Closed-form bounds for circumanthracene in the Hubbard model

The molecule is C₄₀H₁₆, with the SMILES c1cc2ccc3cc4cc5ccc6ccc7ccc8cc9cc%10ccc1c1c2c3c2c4c3c5c6c7c8c3c9c2c%101. Its 40 carbons, numbered in that order, have one π orbital each, and the 52 bonds are 1–2–…–40, 1–26, 3–28, 6–29, 8–31, 10–33, 13–34, 16–35, 19–36, 21–38, 23–40, 27–40, 30–39 and 32–37. The Hamiltonian is H = −t Σ hᵢⱼ + U Σ nᵢ↑nᵢ↓, where hᵢⱼ = Σσ (c†ᵢσ cⱼσ + h.c.) hops along a bond. Here t = 1 and U = 6, so energies are in units of t.

We bracket E₀, the lowest energy of this finite lattice model with 40 π electrons, from the bond graph and its spectrum. Working figures are rounded, while bounds come from interval arithmetic.

Bounds are rounded outwards (lower ones down, upper ones up), and working figures to the nearest. Gaps and percentages come from the printed bounds.

The graph is bipartite, with the 20 atoms 1, 3, 5, 7, 9, 11, 13, 15, 17, 19, 21, 23, 25, 27, 29, 31, 33, 35, 37 and 39 on one sublattice and 20 on the other, so by Lieb's theorem the ground state has spin 0. Its adjacency matrix A has no zero eigenvalues, and the eigenvalues are ±x, with x = 2.7761, 2.5611, 2.3478, 2.2363, 2.1065, 1.8458, 1.7545, 1.7504, 1.4933, 1.4197, 1.3834, 1.1881, 1.1247, 1.0875, 1, 0.9317, 0.7345, 0.6520, 0.5813 and 0.2131. Dropping the repulsion gives E₀ ≥ −2Σx ≥ −58.376.

At half filling the repulsion equals 3Σ(nᵢ − 1)². Give each atom all of its repulsion and half of each hop. Its d neighbours act as one orbital with hopping √d/2, so that star's lowest energy is 1.5 − √(2.25 + d). With 16 of degree 2 and 24 of degree 3, E₀ ≥ −16×0.5616 − 24×0.7913 = −27.9768.

Langer and Mattis's bound splits H − 60 by spin, into two copies of Tσ + 1.5Σsᵢ(nᵢσ − ½), where Tσ is one spin's hopping and sᵢ = 2nᵢ,−σ − 1 = ±1 is conserved. With s the diagonal matrix of those signs, each is at least −½tr√(A² + 2.25 − 1.5(As + sA)). Changing sign on one sublattice reverses only the last term, so by concavity it can be dropped:
E₀ ≥ 60 − tr√(A² + 2.25) ≈ 60 − 2(3.1554 + 2.9680 + 2.7861 + 2.6928 + 2.5860 + 2.3784 + 2.3083 + 2.3052 + 2.1166 + 2.0653 + 2.0405 + 1.9135 + 1.8748 + 1.8527 + 1.8028 + 1.7658 + 1.6702 + 1.6356 + 1.6087 + 1.5151) = −26.0836, and the certified bound is E₀ ≥ −26.084.

Counting closed walks avoids the eigenvalues. From tr A² = 104, Jensen's inequality gives E₀ ≥ 60 − 40√(13/5 + 2.25) ≥ −28.091. The graph has 52 bonds, 88 two-bond paths, 150 three-bond paths, 24 three-armed stars and 13 6-cycles, so tr A⁴ = 2×52 + 4×88 = 456 and tr A⁶ = 2×52 + 12×88 + 6×150 + 12×24 + 12×13 = 2504. The Gauss rule with these moments of y = x² has nodes at the roots of 29y² − 206y + 205, 1.1968 and 5.9067, with weights 28.0828 and 11.9172. It can only overestimate √(y + 2.25), whose fourth derivative is negative, so E₀ ≥ −26.173, which recovers 96% of the 2.007 that Jensen lost.

For upper bounds, let the two spins fill the negative levels of −A with opposite staggered potentials ±Δ. At Δ = 2.6, with ω = √(x² + Δ²), each eigenvalue ±x contributes −x²/ω to the hopping energy and Δ/ω to the total staggered moment.

x | eigenvalues | ω | x²/ω | Δ/ω
2.7761 | 2 | 3.804 | 2.026 | 0.683
2.5611 | 2 | 3.650 | 1.797 | 0.712
2.3478 | 2 | 3.503 | 1.574 | 0.742
2.2363 | 2 | 3.429 | 1.458 | 0.758
2.1065 | 2 | 3.346 | 1.326 | 0.777
1.8458 | 2 | 3.189 | 1.068 | 0.815
1.7545 | 2 | 3.137 | 0.981 | 0.829
1.7504 | 2 | 3.134 | 0.978 | 0.830
1.4933 | 2 | 2.998 | 0.744 | 0.867
1.4197 | 2 | 2.962 | 0.680 | 0.878
1.3834 | 2 | 2.945 | 0.650 | 0.883
1.1881 | 2 | 2.859 | 0.494 | 0.909
1.1247 | 2 | 2.833 | 0.447 | 0.918
1.0875 | 2 | 2.818 | 0.420 | 0.923
1.0000 | 2 | 2.786 | 0.359 | 0.933
0.9317 | 2 | 2.762 | 0.314 | 0.941
0.7345 | 2 | 2.702 | 0.200 | 0.962
0.6520 | 2 | 2.681 | 0.159 | 0.970
0.5813 | 2 | 2.664 | 0.127 | 0.976
0.2131 | 2 | 2.609 | 0.017 | 0.997

The hopping energy is −31.638, and the moment per atom is m = 0.8652. Each atom's double occupancy is (1 − mᵢ²)/4, and uneven moments only lower the total, so this spin-density wave's repulsion is at most 60(1 − m²) ≈ 15.086, and E₀ ≤ −16.552. A self-consistent unrestricted determinant reaches −16.583, with |n↑ − n↓| = 0.89 (1, 2, 4, 5, 7, 9, 11, 12, 14, 15, 17, 18, 20, 22, 24, 25) and 0.84 (3, 6, 8, 10, 13, 16, 19, 21, 23, 26, 27, 28, 29, 30, 31, 32, 33, 34, 35, 36, 37, 38, 39, 40) on the atoms in brackets.

A product of singlets puts the six-electron ground state on the hexagons {1, 2, 3, 26, 27, 28}, {6, 7, 8, 29, 30, 31}, {10, 11, 12, 13, 33, 34}, {16, 17, 18, 19, 35, 36} and {21, 22, 23, 38, 39, 40} (at most −2.6485 each) and the two-electron one on 4–5, 14–15, 24–25 and 32–37 (3 − √13 = −0.6056 each), and leaves one electron on each of atoms 9 and 20. The other 18 bonds average to zero, so E₀ ≤ −15.664.

With the unrestricted determinant, −26.084 ≤ E₀ ≤ −16.583, a gap of 57% of that state's binding energy from separate atoms. Redoing the closed-form constructions at other U, with Δ retuned (to 0, the free determinant, for U ≤ 2), gives:

U | E₀ ≥ | ≤ spin-density wave | ≤ product of singlets | gap to the best of these
0.5 | −53.681 | −53.375 | −43.438 | 0.57%
1 | −49.542 | −48.375 | −39.251 | 2.4%
2 | −42.616 | −38.375 | −31.991 | 11%
4 | −32.678 | −23.612 | −21.657 | 38%
8 | −21.498 | −12.657 | −12.129 | 70%
16 | −12.234 | −6.455 | −6.286 | 90%